Cutting an acyclic C₁₂H₁₄ hydrocarbon into fragments: lower bounds in the Hubbard model

The molecule is C₁₂H₁₄, with the SMILES C=CC=CC(=C)C=C(C=C)C=C. Its 12 carbons, numbered in that order, have one π orbital each, and the 11 bonds are 1–2–3–4–5–6, 7–8–9–10, 11–12, 5–7 and 8–11. The Hamiltonian is H = −t Σ hᵢⱼ + U Σ nᵢ↑nᵢ↓, where hᵢⱼ = Σσ (c†ᵢσ cⱼσ + h.c.) hops along a bond. Here t = 1 and U = 4, so energies are in units of t.

We bound E₀, the lowest energy of this finite lattice model with 12 π electrons, using interacting pieces of at most five atoms.

Bounds are rounded outwards (lower ones down, upper ones up, after a tiny safety margin that can shift even round values). Gaps and percentages come from the printed numbers.

From above, the best determinant found, which breaks spin symmetry with |n↑ − n↓| up to 0.89, gives −5.131 and a Lanczos vector of spin 0 over 853,776 determinants gives E₀ ≤ −6.473, with a hopping energy of −10.9. For a lower bound, put xᵢ = nᵢ − 1 and qᵢ = xᵢ²/2. Since Σxᵢ = 0, the on-site terms equal 4Σqᵢ. If H is cut into pieces, E₀ is at least the sum of their lowest eigenvalues, each taken over all electron numbers N and spins S (Anderson's bound).

Start with the bonds. Each term is shared equally among those of the 11 pieces that contain it. Like pieces share a row.

piece | how many | N, S | energy ≥
−h₁₂ + 4q₁ + 2q₂ | 3 | 2, 0 | −1.0001
−h₂₃ + 2(q₂ + q₃) | 2 | 2, 0 | −1.2361
−h₄₅ + 2q₄ + (4/3)q₅ | 5 | 2, 0 | −1.3334
−h₅₆ + (4/3)q₅ + 4q₆ | 1 | 2, 0 | −1.0704

So E₀ ≥ −3×1.0001 − 2×1.2361 − 5×1.3334 − 1.0704 = −13.2099. The pieces' ground states disagree: ⟨q₉⟩ is 0.100 in {9, 10} but 0.154 in {8, 9} (the symmetry-averaged trial state has 0.098). Moving a little of a term to the piece where it contributes the higher energy raises the sum.

The next table tunes the shares, then adds a free-electron piece that spans the whole graph (its minimum is −Σ|one-electron levels|), and then lets overlapping pieces trade terms Sᵢ·Sⱼ, xᵢxⱼ and longer hops that cancel in the sum. A piece that lies inside a larger one is dropped.

pieces | how many | atoms in each | equal | tuned | free piece | trades | gap/hopping energy | seconds
bonds | 11 | 2 | −13.210 | −13.061 | −10.699 | −10.699 | 39% | 0.7
stars (an atom and its neighbours) | 8 | 3–4 | −8.238 | −7.170 | −7.170 | −7.130 | 6.0% | 0.8
connected triples | 12 | 3 | −8.915 | −7.831 | −7.814 | −7.738 | 12% | 0.8
connected sets of four | 14 | 4 | −8.778 | −7.087 | −7.087 | −6.921 | 4.1% | 2.7
bonds with all their neighbours | 7 | 4–5 | −8.245 | −6.888 | −6.888 | −6.789 | 2.9% | 2.7

For the bonds with all their neighbours, the three steps remove 77%, 0% and 6% of the equal shares' gap.

Here is a whole certificate on the bonds with all their neighbours, with the shares from the column “tuned” rounded. One piece is left with no terms. Copies are images under the symmetry (9↔11, 10↔12). A piece's slack is its mean in the symmetry-averaged trial state less its bound.

piece | copies | N, S | energy ≥ | slack
−h₁₂ − 0.9h₂₃ − 0.35h₃₄ + 4q₁ + 3.9q₂ + 3q₃ − 0.4q₄ | 1 | 4, 0 | −1.480 | 0.040
−0.1h₂₃ − 0.2h₃₄ − 0.05h₄₅ + 0.1q₂ + 0.6q₃ + 0.75q₄ − 0.05q₅ | 1 | 3, 1/2 or 5, 1/2 | −0.252 | 0.038
−0.45(h₃₄ + h₅₆) − 0.65h₄₅ − 0.25h₅₇ + 0.4q₃ + 3.6q₄ + 1.85q₅ + 1.8q₆ − 0.1q₇ | 1 | 4, 0 or 6, 0 | −1.078 | 0.101
−0.3h₄₅ − 0.55h₅₆ − 0.75h₅₇ − 0.4h₇₈ + 0.05q₄ + 2.2(q₅ + q₆) + 3.4q₇ + 0.1q₈ | 1 | 5, 1/2 | −1.213 | 0.132
−0.3h₇₈ − 0.8h₈₉ − 0.2h₈,₁₁ − h₉,₁₀ + 0.35q₇ + 1.95q₈ + 4.05q₉ + 4q₁₀ − 0.05q₁₁ | 2 | 4, 0 or 6, 0 | −1.450 | 0.069

So E₀ ≥ −1.480 − 0.252 − 1.078 − 1.213 − 2×1.450 = −6.923. The slacks of all copies add up to 0.449, which is this certificate's gap up to rounding, and 31% of that lies in the piece on {7, 8, 9, 10, 11} and its image. The best entry in the table of all the cuts gives −6.789 ≤ E₀ ≤ −6.473.